A Delsarte–Yudin test of a cyclic code of length 7 and dimension 4 over GF(2) as a ground state of exp(−4r²) on S⁶

N = 16 classical particles lie on the unit sphere in ℝ⁷, and r is the chord between two. The energy E sums exp(−4r²) over all 120 pairs, and E₀ is its minimum. The candidate is the sequences of length 7 over GF(2) that obey the linear recurrence with characteristic polynomial z⁴ + z³ + z² + 1, with each symbol replaced by ±1 and the whole vector normalized.

Bounds are rounded outwards (lower ones down, upper ones up). Unlike other decimals, differences from a bound (also as percentages) use its printed value.

Words that differ in w places have the inner product 1 − (2/7)w. The code is linear, and listing it gives each word's partners as 7 at w = 3, 7 at w = 4, 1 at w = 7.

With t = x·y = 1 − r²/2, a pair has f(t) = exp(8t − 8). The zonal polynomials of S⁶ are P₁ = t, P₂ = (7t² − 1)/6, P₃ = (3t³ − t)/2, P₄ = (33t⁴ − 18t² + 1)/16, … Decimals are calculated from unrounded values, and then rounded.
t | partners n | f | P₂ | P₃ | P₄
−1 | 1 | 1.12535×10⁻⁷ | 1 | −1 | 1
−1/7 | 7 | 0.000106981 | −1/7 | 23/343 | 97/2401
1/7 | 7 | 0.00105192 | −1/7 | −23/343 | 97/2401
So E/N = ½ Σ n f = 0.0040562. The candidate's structure factors S_k = 1 + Σ n P_k are S₁ = 0, S₂ = 0, S₃ = 0, S₄ = 880/343, so it's a 3-design. Any configuration's S_k are sums of squares, and for h = Σ c_k P_k,
2E/N = 16c₀ − h(1) + Σ n (f − h) + Σ_(k≥1) c_k S_k.
A bound needs h ≤ f and c₁, c₂, … ≥ 0.

Interpolating f at its own −1, −1/7, −1/7, 1/7, 1/7 gives Newton coefficients 1.12535×10⁻⁷, 0.00012468, 0.000853031, 0.00676107, 0.0225599, and h = 0.00315147 + 0.013491 P₁ + 0.0210974 P₂ + 0.0216958 P₃ + 0.0109381 P₄. It proves E₀/N ≥ −0.00998, and misses the candidate by (c₄S₄)/2 ≈ 0.0140.

In an ideal 3-design, the 15 partners would have Σt = −1, Σt² = 9/7, Σt³ = −1. Gauss quadrature puts them at the roots of 28t² + 21t − 1, that is at −0.7949, 0.0449, with weights 1.99, 13.01. Let h touch f nearby. The divided differences of f at −4/5, −4/5, 1/15, 1/15 are
order 0: 5.57390×10⁻⁷, 5.57390×10⁻⁷, 0.000571831, 0.000571831
order 1: 4.45912×10⁻⁶, 0.000659162, 0.00457465
order 2: 0.000755427, 0.00451787
order 3: 0.00434128
Newton's products expand as
t + 4/5 = 4/5 + P₁
(t + 4/5)² = 137/175 + (8/5) P₁ + (6/7) P₂
(t + 4/5)²(t − 1/15) = 463/2625 + (13/15) P₁ + (46/35) P₂ + (2/3) P₃
So h = 0.00136124 + 0.00497559 P₁ + 0.00635319 P₂ + 0.00289419 P₃. The slack f − h = (t + 4/5)²(t − 1/15)² f⁽⁴⁾(ξ)/24 is nonnegative, like every derivative of f. Hence E₀/N ≥ (16c₀ − h(1))/2 ≈ (16 × 0.00136124 − 0.0155842)/2, and
0.003097 ≤ E₀/N ≤ 0.004057.

These bounds differ by 0.000960, which is 24% of the upper bound. Of the slack, 8.1% comes from t = −1, 62.1% from t = −1/7 and 29.8% from t = 1/7. The candidate is not a ground state: numerical descent reaches a verified E/N ≤ 0.003898, which is below the candidate's E/N by 0.000158, or 16% of the gap. So 0.003097 ≤ E₀/N ≤ 0.003898.

Lower degrees give 0.0014 (degree 1, contacts at −0.067) and 0.0027 (degree 2, contacts at −1, 0.02).